When do the charges 1 and −4 bind the state (1,2,0)?

An electron in ℝ³ has H = −½Δ − 1/r_A + 4/r_B in atomic units, with A and B fixed R apart. In ξ = (r_A+r_B)/R and η = (r_B−r_A)/R, that state has axial angular momentum m = 0, one node in ξ and 2 nodes in η. We enclose the critical distance R* beyond which its energy E is negative.

Bounds are rounded outwards (lower ones down, upper ones up). Gaps and percentages come from the printed bounds, and the last table's shares are rounded down.

Far apart it is A's n = 4 parabolic state with n₁ = 1 and n₂ = 2, and E ≈ −1/32 + 4/R + 24/R², whose first two terms cancel at R = 128. By scaling, a level once bound stays so as R grows. At zero energy, 2r_Ar_B·H splits into X = −∂(ξ²−1)∂ + 3Rξ and Y = −∂(1−η²)∂ − 5Rη. The state is bound exactly when X's second eigenvalue α and Y's third β have α + β < 0.
Put κ² = 6R and x = κ(ξ−1). Expand in Laguerre functions, f = e^(−x/2) Σ cₖLₖ(x). X is the diagonal κ(2k+1) + κ²/2 + ¼, plus D†D with D = x d/dx + ½. D†D is a sum of squares, Σ ¼[k·cₖ₋₁ − (k+1)cₖ₊₁]². On series Σ (2l+1)uₗPₗ(η) of Legendre polynomials, Y has the form Σ [(2l+1)(l²+l−5R)uₗ² + 5R(l+1)(uₗ−uₗ₊₁)²]. Dropping squares lowers every eigenvalue, setting coefficients to zero raises it, and the negative pivots of Gaussian elimination count a form's negative eigenvalues. Forms are shown rounded, but their pivots come from the exact ones.

Take κ = 25, so R = 625/6, and drop the squares that reach k ≥ 3 or l ≥ 13. X − 380 leaves a tail ≥ 107 and
−42.25c₀² + 7.75c₁² + 57.75c₂² + 0.25c₁² + 0.25(c₀ − 2c₂)²,
with the pivots −42.0 (c₀), 8.00 (c₁), 58.8 (c₂), so α ≥ 380. Y + 380 leaves a tail ≥ 41.1 and this matrix:
l | diagonal | to l+1 | pivot
0 | 380 | −520.8 | 380
1 | 1146 | −1042 | 432
2 | 1930 | −1563 | −581
3 | 2744 | −2083 | 6947
4 | 3600 | −2604 | 2975
5 | 4510 | −3125 | 2231
6 | 5486 | −3646 | 1108
7 | 6540 | −4167 | −5457
8 | 7684 | −4688 | 10865
9 | 8930 | −5208 | 6908
10 | 10290 | −5729 | 6363
11 | 11776 | −6250 | 6618
12 | 6629 | – | 726
With 2 negative pivots, β ≥ −380, so R* ≥ 625/6.

Take κ = 32, so R = 512/3, and zero the coefficients with k ≥ 3 or l ≥ 13. X − 620 leaves the form
−75.75c₀² − 11.75c₁² + 52.25c₂² + 0.25c₁² + 0.25(c₀ − 2c₂)² + 0.25(2c₁)² + 0.25(3c₂)²,
with the pivots −75.5 (c₀), −10.5 (c₁), 55.5 (c₂), so α < 620. Y + 620 leaves this matrix:
l | diagonal | to l+1 | pivot
0 | 620 | −853.3 | 620
1 | 1866 | −1707 | 692
2 | 3130 | −2560 | −1082
3 | 4424 | −3413 | 10481
4 | 5760 | −4267 | 4648
5 | 7150 | −5120 | 3234
6 | 8606 | −5973 | 499
7 | 10140 | −6827 | −61319
8 | 11764 | −7680 | 12524
9 | 13490 | −8533 | 8780
10 | 15330 | −9387 | 7037
11 | 17296 | −10240 | 4775
12 | 19400 | – | −2561
With 3 negative pivots, β < −620, so R* < 512/3.

With R tuned, longer cuts close in on R*:
Laguerre terms | Legendre terms | R* ≥ | R* < | gap/R* | time
3 | 4 | 37.8 | none | – | 10 ms
3 | 7 | 60.0 | none | – | 20 ms
3 | 10 | 90 | 513 | 320% | 20 ms
3 | 13 | 117 | 153 | 27% | 20 ms
3 | 16 | 128.4 | 133.3 | 3.7% | 20 ms
4 | 19 | 131.936 | 132.030 | 0.071% | 20 ms
4 | 22 | 132.0029 | 132.0042 | 0.00098% | 20 ms
6 | 25 | 132.004011 | 132.004014 | 2.3×10⁻⁶% | 30 ms
The estimate 128 was 3.0% too small.

Past 132, separation at E < 0 encloses the energy:
R | E | share of −1/32, at least | large-R series
150 | [−0.00448, −0.00378] | 12% | −0.00352
170 | [−0.00706, −0.00705] | 22% | −0.00689
210 | [−0.0118, −0.0117] | 37% | −0.0117
260 | [−0.0156, −0.0155] | 49% | −0.0155
400 | [−0.0212, −0.0211] | 67% | −0.0211
660 | [−0.0252, −0.0251] | 80% | −0.0251